A particle in a polyomino of 16 squares with three partitions

A B · · ·
C D E F G
H I J K L
M N O P ·

A to P are unit squares. Walls of zero thickness stand between H and I, between H and M and between J and O. Bound the lowest eigenvalue λ of the continuum −∇² in the lettered region, with ψ = 0 on its walls. Is the five-point finite-difference eigenvalue a bound here?

Bounds are rounded outwards (lower ones down, upper ones up). Gaps and percentages come from the printed bounds.

Enlarging the region lowers λ, so the enclosing 5×4 box gives λ ≥ π²(1/25 + 1/16) ≥ 1.011. Rounding it into a disc of the same area 16 also lowers it (Faber–Krahn), so λ ≥ 2.4048²π/16 ≥ 1.135. Along a wall-to-wall chord of length ℓ, the kinetic energy is at least π²/ℓ² per unit probability. Summed over the axis-parallel chords through a point, 1/ℓ² is 1/25 + 1/16 = 41/400 in D; 1/16 + 1/16 = 1/8 in I and N; 1/25 + 1/9 = 34/225 in C and F; 1/16 + 1/9 = 25/144 in K and P; 1/25 + 1/4 = 29/100 in E and G; 1/16 + 1/4 = 5/16 in B, J and L; and no less in A, H, M and O. So λ ≥ 41π²/400 ≥ 1.011.

The inscribed 4×2 rectangle DEFGIJKL gives λ ≤ 5π²/16 ≤ 3.085. A better trial state mixes the normalized ground states of three rectangles, each extended by zero: u₁ on DEFGIJKL (4×2, level 3.085), u₂ on ABCD (2×2, level 4.935) and u₃ on FKP (1×3, level 10.97). Where they overlap, (∫uᵢuⱼ, ∫∇uᵢ·∇uⱼ) is (0.0395, −0.250) for u₁u₂; (0.469, 0.805) for u₁u₃. These are rounded to the safe side, and ψ = 10u₁ + 2u₂ + u₃ has ∫ψ² ≥ 115.96 and ∫|∇ψ|² ≤ 345.31, so λ ≤ 2.978.

Hersch's method gives each shared edge its own number p, and adds p∫ψ² over that edge to the energy on one side and −p∫ψ² on the other, which changes nothing in total. Each square then separates into intervals with these Robin coefficients at their ends (∞ at walls), and λ is at least the lowest square's level. The table gives each interval's two coefficients and its ground state, with rounded constants and coordinates measured within the square, and adds up the exact levels, each rounded down.

square | x ends: ground state | y ends: ground state | level ≥
A | (∞, −0.6): sin(1.05x) | (−0.5, ∞): sin(1.17(1−y)) | 1.108 + 1.358 = 2.466
B | (0.6, ∞): sin(1.88(1−x)) | (−1.3, ∞): sinh(0.978(1−y)) | 3.533 − 0.956 = 2.577
C | (∞, −0.8): sin(0.759x) | (2.7, 0.5): sin(1.42y + 0.49) | 0.576 + 2.026 = 2.602
D | (0.8, 0.2): cos(0.926x − 0.71) | (0.6, 1.3): cos(1.25y − 0.45) | 0.856 + 1.566 = 2.422
E | (−0.2, 0.2): exp(−0.2x) | (0, ∞): cos(πy/2) | −0.040 + 2.467 = 2.427
F | (−0.2, 0.8): cos(0.604x + 0.32) | (−0.2, ∞): sin(1.43(1−y)) | 0.365 + 2.050 = 2.415
G | (−0.8, ∞): sin(0.759(1−x)) | (−0.3, ∞): sin(1.35(1−y)) | 0.576 + 1.829 = 2.405
H | (∞, ∞): sin(πx) | (∞, −2.7): sinh(2.67y) | 9.869 − 7.153 = 2.716
I | (∞, 0): sin(πx/2) | (1.3, −0.6): sinh(0.255y + 0.20) | 2.467 − 0.065 = 2.402
J | (0, −0.1): cosh(0.322x) | (∞, 0): sin(πy/2) | −0.104 + 2.467 = 2.363
K | (0.1, 1.2): cos(0.985x − 0.10) | (1.9, 0.2): sin(1.18y + 0.56) | 0.969 + 1.396 = 2.365
L | (−1.2, ∞): sinh(0.790(1−x)) | (∞, 0.3): sin(1.74y) | −0.625 + 3.032 = 2.407
M | (∞, −2.7): sinh(2.67x) | (∞, ∞): sin(πy) | −7.153 + 9.869 = 2.716
N | (2.7, 2.2): cos(1.84x − 0.97) | (∞, −1.3): sinh(0.978y) | 3.402 − 0.956 = 2.446
O | (−2.2, −2.5): cosh(2.72x − 1.1) | (∞, ∞): sin(πy) | −7.381 + 9.869 = 2.488
P | (2.5, ∞): sin(2.38(1−x)) | (∞, −1.9): sinh(1.80y) | 5.667 − 3.236 = 2.431

Hence λ ≥ 2.363, set by J. Subdividing tightens this. Each row below uses the optimal p on its grid for the lower bound, and Rayleigh–Ritz with piecewise biquadratic functions for the upper one. Graded parts grow as 1:3:5:… from both ends.

parts per side | numbers p | functions | lower | upper | gap/upper | time
1 | 20 | 40 | 2.415 | 2.770 | 13% | 8 ms
2 equal | 104 | 208 | 2.528 | 2.728 | 7.3% | 20 ms
4 equal | 464 | 928 | 2.607 | 2.709 | 3.8% | 50 ms
8 equal | 1952 | 3904 | 2.649 | 2.699 | 1.9% | 0.2 s
8 graded | 1952 | 3904 | 2.670 | 2.693 | 0.85% | 0.2 s
16 graded | 8000 | 16000 | 2.6841 | 2.6910 | 0.26% | 1.1 s

The certificate's 2.363 closes 79% of the gap between Faber–Krahn's 1.135 and the upper bound 2.6910.

On a box, the five-point Laplacian always underestimates λ. On this region it gives, in floating point:

spacing | inner points | eigenvalue | verdict
1/2 | 40 | 2.7935 | too high
1/3 | 108 | 2.7871 | too high
1/4 | 208 | 2.7715 | too high
1/6 | 504 | 2.7491 | too high
1/8 | 928 | 2.7357 | too high
1/12 | 2160 | 2.7212 | too high
1/16 | 3904 | 2.7136 | too high
1/24 | 8928 | 2.7058 | too high

So it is not a lower bound here.